Confining the equilibrium size of ¹A₁ in two electrons on four charges 2/3 (regular tetrahedron)

Two electrons move in the continuum around fixed point charges: X(1), X(2), X(3) and X(4) form a regular tetrahedron of edge R. In atomic units Ĥ = h₁ + h₂ + 1/r₁₂ + C/R, with h = −∇²/2 − (2/3)/r_X(1) − (2/3)/r_X(2) − (2/3)/r_X(3) − (2/3)/r_X(4). Here C/R is the centres' exact repulsion, so C is 6·(4/9)/1 ≈ 2.667. The point group is Td, with X(1) at (0.35, 0.35, 0.35)R, X(2) at (−0.35, −0.35, 0.35)R, X(3) at (0.35, −0.35, −0.35)R and X(4) at (−0.35, 0.35, −0.35)R. E(R) is the lowest level in ¹A₁ (totally symmetric). Where is its minimum, with the shape held fixed?

Bounds are rounded outwards (lower ones down, upper ones up), C is rounded down in the bound for small R, and each chord's constant term comes from its rounded slope. Gaps and percentages come from the printed numbers, and the gaps are rounded up.

At each size, h is replaced by certified lower bounds on its levels, and 1/r₁₂ by the smaller (Q r₁₂ Q)⁻¹ on a set Q of orbital pairs. That is Bazley's lower bound on E, and it also gives a ρ below the next level. A normalized ψ of K correlated Gaussians gives the upper bound λ, with residual r = (Ĥ − λ)ψ. For a shift c that makes Ĥ + c positive, (Ĥ − E)(Ĥ − ρ)/(Ĥ + c) ≥ 0. This weighted form of Temple's inequality puts E within the gap μ(ρ + c)/(ρ − λ) of λ, for a certified μ ≥ ⟨r|(Ĥ + c)⁻¹|r⟩, rounded up far enough to cover the rounding of λ. An uncertified scan with a small basis locates the well and guides the choice of sizes. At R = 1.91, where ρ = −0.343 and c = 2.644:

K | λ | weighted gap
8 | −0.84848 | 0.00110·2.301/0.50548 ≤ 0.00501
16 | −0.848858 | 0.000144·2.301/0.505858 ≤ 0.000656
32 | −0.8489060 | 1.19×10⁻⁵·2.301/0.5059060 ≤ 0.0000542
64 | −0.84890989 | 1.18×10⁻⁶·2.301/0.50590989 ≤ 0.00000537

The well's lowest upper bound is U = −0.84890989, at R = 1.91. Other sizes, each with its own c, can do with fewer Gaussians where they lie well above that:

R | Bazley | ρ | K | λ | weighted gap | best lower bound L | seconds
1.1 | −0.6774 | 0.190 | 8 | −0.64757 | 0.00148·3.466/0.83757 ≤ 0.00613 | −0.65370 | 9.0
1.7 | −0.8621 | −0.217 | 16 | −0.842310 | 0.000155·2.575/0.625310 ≤ 0.000639 | −0.842949 | 12
1.865 | −0.8660 | −0.262 | 64 | −0.84868363 | 8.61×10⁻⁷·2.409/0.58668363 ≤ 0.00000354 | −0.84868717 | 71
1.897 | −0.8665 | −0.340 | 64 | −0.84889952 | 9.73×10⁻⁷·2.315/0.50889952 ≤ 0.00000443 | −0.84890395 | 64
1.91 | −0.8664 | −0.343 | 64 | −0.84890989 | 1.18×10⁻⁶·2.301/0.50590989 ≤ 0.00000537 | −0.84891526 | 73
1.916 | −0.8663 | −0.346 | 64 | −0.84890046 | 8.18×10⁻⁷·2.303/0.50290046 ≤ 0.00000375 | −0.84890421 | 66
1.945 | −0.8656 | −0.352 | 64 | −0.84873140 | 8.28×10⁻⁷·2.277/0.49673140 ≤ 0.00000380 | −0.84873520 | 65
2.1 | −0.8591 | −0.387 | 32 | −0.8448897 | 1.38×10⁻⁵·1.894/0.4578897 ≤ 0.0000571 | −0.8449468 | 22
3 | −0.7873 | −0.452 | 8 | −0.77954 | 0.00114·1.45/0.32754 ≤ 0.00505 | −0.78459 | 9.2
6.5 | −0.5665 | −0.415 | 8 | −0.56496 | 0.000958·1.285/0.14996 ≤ 0.00821 | −0.5665 | 8.5
14 | −0.4711 | −0.373 | 8 | −0.46991 | 0.000409·1.527/0.09691 ≤ 0.00645 | −0.4711 | 19

Scaling lengths by R turns R²Ĥ into a kinetic energy plus R times a fixed potential, so R²E is concave and lies above its chords. Between sizes a and b, R²(E − U) is therefore at least its own chord less |U|(R − a)(b − R). Give each size with L > U the reach w = R√((L − U)/|U|), rounded down. By Cauchy–Schwarz, E stays above U between two sizes whose reaches add up to more than the step between them:

R | L − U | w | w + next w, against the step
1.1 | 0.19520989 | 0.527 | 0.669 > 0.6
1.7 | 0.00596089 | 0.142 | 0.1722 > 0.165
1.865 | 0.00022272 | 0.0302 | 0.03521 > 0.032
1.897 | 0.00000594 | 0.00501 | —
1.91 | −0.00000537 | no reach | —
1.916 | 0.00000568 | 0.00495 | 0.03285 > 0.029
1.945 | 0.00017469 | 0.0279 | 0.1709 > 0.155
2.1 | 0.00396309 | 0.143 | 0.968 > 0.9
3 | 0.06431989 | 0.825 | 4.565 > 3.5
6.5 | 0.28240989 | 3.74 | 13.07 > 7.5
14 | 0.37780989 | 9.33 | —

For small R, uniting the centres and dropping the electrons' repulsion (1s², charge 8/3) gives E ≥ −64/9 + 2.6666/R, which is at least −0.45 up to R = 0.4. Its reach there is 0.274, and 0.801 > 0.7 joins it to R = 1.1. For large R, the lowest level of h is above −0.3672 at R = 14 and never falls on stretching (Lieb and Simon), so from there on E ≥ −0.7344 > U. Over all R, then, E is lowest between R = 1.897 and 1.916 (±0.50%). The chords there, rounded down to R²E ≥ 3.08182901 − 3.23495119R and 3.09374309 − 3.24118893R, keep E above −0.8489204 and −0.8489153, so that minimum is in [−0.8489204, −0.84890989]. The minimum is between 0.40446544 and 0.4044760 below separated centres with one 1s electron on a charge 2/3 and one 1s electron on another charge 2/3 (−2/9 − 2/9 = −4/9), a depth known to ±0.0013%. Other ways of breaking up, or of changing shape, may lie lower. Bazley's bounds alone first exceed U at R = 1.1 and 3, going outwards.